Lowest level of a pentomino with free, repulsive and hard walls

· A · ·
B C D E

In the union of these 5 unit squares, a particle has the energy ∫|∇ψ|² + ∮αψ², so that ∂ψ/∂n + αψ = 0 on the boundary. Here α = ∞ (hard, ψ = 0) along the bottom of BCDE and the right of E; α = 2 along the left of B, the left of A and the top of DE; and α = 0 (free, or Neumann) on every other wall. Bound the lowest eigenvalue λ, in the continuum. How does λ respond to a change of one wall?

Bounds are rounded outwards (lower ones down, upper ones up). Gaps come from the printed bounds.

Along a straight run of squares, the energy per unit probability is at least the lowest level of an interval with the same length and end coefficients.

direction | runs | length | α at the ends | level ≥
along x | A | 1 | 0, 2 | 1.159
along x | BCDE | 4 | 2, ∞ | 0.491
along y | AC | 2 | 0, ∞ | 0.616
along y | B | 1 | 0, ∞ | 2.467
along y | D, E | 1 | 2, ∞ | 5.239

No square's two runs are cheaper than C's, so slicing gives λ ≥ 1.107.

From above, try a piecewise bilinear ψ with these corner values:

 ·  8 19  ·  ·
 2  7  7  0  0
 0  0  0  0  0

Summed over A to E, ∫|∇ψ|² = (556 + 184 + 294 + 196 + 0)/6 = 205 and ∫ψ² = (4030 + 268 + 588 + 196 + 0)/36 = 847/6. The integral of ψ² is 74 where α = 2. So λ ≤ 2118/847 ≤ 2.501.

Hersch's method gives each shared edge its own number p, and adds p∫ψ² over that edge to the energy on one side and −p∫ψ² on the other, which changes nothing in total. Each square then separates into intervals with these Robin coefficients at their ends (α at walls), and λ is at least the lowest square's level. The table gives each interval's two coefficients and its ground state, with rounded constants and coordinates measured within the square, and adds up the exact levels, each rounded down.

square | x ends: ground state | y ends: ground state | level ≥
A | (2, 0): cos(1.08(1−x)) | (1.06, 0): cos(0.879(1−y)) | 1.159 + 0.772 = 1.931
B | (2, −0.91): sinh(0.735x + 0.39) | (∞, 0): sin(πy/2) | −0.541 + 2.467 = 1.926
C | (0.91, 1.82): cos(1.46x − 0.56) | (∞, −1.06): sinh(0.427y) | 2.117 − 0.183 = 1.934
D | (−1.82, 1.91): sinh(1.82(1−x) + 1.8) | (∞, 2): sin(2.29y) | −3.304 + 5.239 = 1.935
E | (−1.91, ∞): sinh(1.81(1−x)) | (∞, 2): sin(2.29y) | −3.278 + 5.239 = 1.961

Hence λ ≥ 1.926, set by B. Subdividing tightens this. Each row below uses the optimal p on its grid for the lower bound, and Rayleigh–Ritz with piecewise biquadratic functions for the upper one. Graded parts grow as 1:3:5:… from both ends.

parts per side | numbers p | functions | lower | upper | gap/upper | time
1 | 4 | 22 | 1.932 | 2.064 | 6.4% | 9 ms
2 equal | 28 | 84 | 1.973 | 2.038 | 3.2% | 20 ms
4 graded | 136 | 328 | 2.006 | 2.025 | 0.94% | 30 ms
8 graded | 592 | 1296 | 2.0175 | 2.0224 | 0.24% | 70 ms
16 graded | 2464 | 5152 | 2.0207 | 2.0220 | 0.064% | 0.3 s

With a single wall changed, the same two methods give these enclosures of λ, for seven of the eight walls.

wall | α | lower | upper
right of E | ∞ → 0 | 2.019 | 2.022
bottom of BCDE | ∞ → 0 | 0.9821 | 0.9834
left of A | 2 → 0 | 1.016 | 1.019
right of A | 0 → ∞ | 4.253 | 4.274
left of B | 2 → 0 | 1.972 | 1.976
top of B | 0 → ∞ | 2.218 | 2.241
top of DE | 2 → 0 | 1.878 | 1.879